Local energies of the chain of Heisenberg dimers with Ising links in a field

Each cell n ∈ ℤ has two spins ½, with Pauli matrices (Xₙ, Yₙ, Zₙ) and (X′ₙ, Y′ₙ, Z′ₙ), and

H = Σₙ [XₙX′ₙ + YₙY′ₙ + ZₙZ′ₙ + 0.5 X′ₙXₙ₊₁ − Zₙ − Z′ₙ].

Bound the ground-state energy per cell, e, by Barta's inequality with Jastrow functions.

Bounds are rounded outwards (lower ones down, upper ones and ⟨H⟩ up). Gaps come from the printed bounds.

Turning sites 1, 2, 3, 4, … by π about z leaves no positive off-diagonal element. The ground state is then nonnegative, so for any ψ > 0, e is an average of the local energy Hψ/ψ per cell over configurations, and at least its minimum. A pattern lists the sites in the order 1, 1′, 2, … and repeats.

For ψ = 1 the local energy is −1.5 on ↑↑, −3.5 on ↑↓, 2.5 on ↓↓, −2.5 on ↑↑↑↓ and −17/6 on ↑↑↑↓↑↓, and a search of all patterns finds nothing lower than −3.5.

For ψ = Πₙ u^((1/2) (Zₙ + Z′ₙ)) v^((1/2) ZₙZ′ₙ), lowering Zₙ and raising Z′ₙ multiplies ψ by 1; lowering Z′ₙ and lowering Zₙ₊₁, by u⁻² v^(−Zₙ − Z′ₙ₊₁); lowering Z′ₙ and raising Zₙ₊₁, by v^(−Zₙ + Z′ₙ₊₁) (with the values before the move).

pattern | local energy | at u = 5/4, v = 2/5
↑↑ | −1 − 0.5u⁻²v⁻² | −3.0000
↑↓ | −3 − 0.5v² | −3.0800
↓↓ | 3 − 0.5u²v⁻² | −1.8828
↑↑↑↓ | −2.25 − 0.25u⁻² | −2.4100
↑↓↓↑ | −3 − 0.25(u⁻²v² + u²v²) | −3.0881
↑↓↑↓↓↑ | −3 − (1/6)(u⁻²v² + v² + u²v²) | −3.0854

Each piece of the local energy depends on at most four consecutive spins, so a configuration is a path through overlapping words, and the lowest is a cycle. The table shows a few, including the lowest from a search of them all, the pattern ↑↓↓↑, so e ≥ −3.0881.

A matrix-product state of bond dimension 16 gives e ≤ −3.0367. Each row below optimizes one factor for every product of z components of its type. Distances count places in the order above. The factors printed above were simplified, so a row of the same type can do better. A gap is the distance to −3.0367 as a fraction of |e| ≈ 3.0367.

products | factors | e ≥ | gap | some lowest patterns | ⟨H⟩ in ψ | time
one site | 2 | −3.5 | 15% | ↑↓, ↓↑ | −1.49999 | 0.01 s
pairs, distance ≤ 1 | 4 | −3.076 | 1.3% | ↑↑, ↑↓, ↓↑ | −2.804 | 0.02 s
pairs, distance ≤ 2 | 6 | −3.072 | 1.2% | ↑↑, ↑↓, ↓↑ | −2.814 | 0.01 s
pairs, distance ≤ 3 | 8 | −3.072 | 1.2% | ↑↑, ↑↓, ↓↑ | −2.814 | 0.02 s
pairs, distance ≤ 4 | 10 | −3.071 | 1.1% | ↑↑, ↑↓, ↓↑ | −2.811 | 0.04 s
pairs, distance ≤ 5 | 12 | −3.071 | 1.1% | ↑↑, ↑↓, ↓↑ | −2.811 | 0.2 s
pairs, distance ≤ 6 | 14 | −3.071 | 1.1% | ↑↑, ↑↓, ↓↑ | not computed | 0.6 s
degree ≤ 4, distance ≤ 2 | 8 | −3.072 | 1.2% | ↑↑, ↑↓, ↓↑ | −2.797 | 0.02 s
degree ≤ 4, distance ≤ 3 | 16 | −3.0423 | 0.18% | ↑↓, ↓↑, ↑↓↓↑ | −2.965 | 0.2 s

So local energies and that state give −3.0423 ≤ e ≤ −3.0367. The lower bound comes from the optimized factors of the row “degree ≤ 4, distance ≤ 3”, by a separate certificate that is not printed. For comparison, locally translation-invariant density matrices on eight spins give e ≥ −3.0379 (0.9 s), a gap of 0.0012, which is 4.7 times narrower than the 0.0056 of local energies. Altogether, with those density matrices, −3.0379 ≤ e ≤ −3.0367.